The transverse-field Ising model on a polyhedron of 12 triangles and 4 quadrilaterals, at Γ = 3

With Pauli matrices on 12 sites, H = C − Γ Σ Xᵢ and C = Σ J ZᵢZⱼ over 26 bonds:
J = 2 on 1–2, 2–3, 3–10, 4–5, 6–7, 6–12, 9–11, 10–12
J = 1 on 1–8, 1–9, 3–4, 4–12, 7–8, 7–11, 8–9, 8–11, 9–10, 10–11
J = −1 on 1–5, 2–4, 2–5, 3–9, 4–6, 5–6, 5–7, 11–12
Bound the lowest energy E₀.

Bounds are rounded outwards (lower ones down, upper ones up), and the values g(b) are rounded down before they are summed. Errors come from the printed bounds.

C is least, −22, in 6 configurations, such as {2,4,6,8,10} down, which frustrates 1–9, 2–5, 5–6, 7–11, 9–11. So −22 − 12×3 = −58 ≤ E₀ ≤ −36, the energy with every X = 1. Give each site half of its bonds' energy, of size at most ½Σ|J|. Xᵢ anticommutes with that, so E₀ ≥ −√(3² + 2²) − 2×√(3² + 2.5²) − 9×√(3² + 3²) ≥ −49.600. That ignores frustration. Sharing out only 0.9C, and bounding the rest by C's minimum, E₀ ≥ −0.1×22 − √(3² + 1.8²) − 2×√(3² + 2.25²) − 9×√(3² + 2.7²) ≥ −49.524.

No off-diagonal element is positive, so E₀ ≥ min Hψ/ψ over configurations, for any ψ > 0 (Barta). Take ψ = r^(C/2) with r = 0.863. If flipping site i raises C by 2bᵢ, then Hψ/ψ = Σ g(bᵢ) with g(b) = −b/2 − 3×0.863ᵇ, which is at least −4.24 at b = 6, −3.937 at 5, −3.665 at 4, −3.429 at 3, −3.235 at 2, −3.089 at 1, −3 at 0, −2.977 at −1, −3.029 at −2, −3.168 at −3, −3.409 at −4, −3.768 at −5, −4.263 at −6. The worst configuration at 8 of the 22 values of C:
C | configurations | down spins of the worst | Hψ/ψ
−22 | 6 | {2,4,6,8,10} | 4g(6) + 3g(4) + 2g(3) + g(2) + 2g(0) ≥ −44.048
−18 | 10 | {2,4,5,6,8,10} | 5g(6) + g(4) + g(2) + 2g(1) + 2g(0) + g(−2) ≥ −43.307
−16 | 36 | {2,4,6…10} | 3g(6) + g(5) + 3g(4) + 4g(0) + g(−3) ≥ −42.82
−6 | 340 | {2,4,5,8,10} | 3g(6) + g(4) + g(2) + g(1) + 3g(0) + g(−3) + g(−4) + g(−6) ≥ −42.549
2 | 438 | {2,4,5,10} | 3g(6) + g(2) + g(0) + g(−1) + 2g(−2) + 2g(−4) + g(−5) + g(−6) ≥ −42.839
8 | 268 | {1,2,6,8,9,10,11} | g(5) + 4g(2) + 2g(−2) + 2g(−4) + g(−5) + 2g(−6) ≥ −42.047
18 | 26 | {1,2,6…11} | 3g(2) + 2g(−2) + g(−4) + 2g(−5) + 4g(−6) ≥ −43.76
26 | 2 | {4,5} | 3g(−2) + 3g(−4) + 2g(−5) + 4g(−6) ≥ −43.902
The other 14 values of C give at least −43.531, so Barta's bound is E₀ ≥ −44.048.

The eigenvector certifies −40.22220 ≤ E₀ ≤ −40.22219. It has mean X ≈ 0.87, and weight ≈ 0.072 on the 6 minima of C. Optimized Barta and Rayleigh bounds, with sizes counted after symmetry, and errors from that upper end relative to the 4.22219 that it gains below −36:
  log ψ ∝ C (1 parameter): −44.016 (90%) and −39.985 (5.6%)
  a weight per bond (14 parameters, 0.1 s): −42.348 (50%) and −40.055 (4.0%)
  + ZᵢZⱼ at distance 2 (34 parameters, 0.6 s): −41.018 (19%) and −40.211 (0.27%)
  + all ZᵢZⱼ (38 parameters, 0.3 s): −40.763 (13%) and −40.2146 (0.18%)
  + any function of each bᵢ (64 parameters, 2 s): −40.499 (6.6%) and −40.2192 (0.071%)
Minimizing ⟨H⟩ subject only to ⟨O†O⟩ ≥ 0 needs no enumeration. It gives −40.682 (11%; 122 moments) with O spanned by 1 and single Paulis and −40.682 (11%; 371 moments) with bond ZZ too.

The two simple lower bounds at other fields, each retuned, with wC shared out among the sites and the rest bounded by C's minimum:
Γ | w | anticommutation ≥ | r | Barta ≥ | E₀ ≤
0.25 | 0.1 | −24.35 | 0.573 | −22.80 | −22.44
1 | 0.3 | −31.18 | 0.731 | −26.79 | −24.89
10 | 1 | −124.78 | 0.9522 | −122.82 | −121.23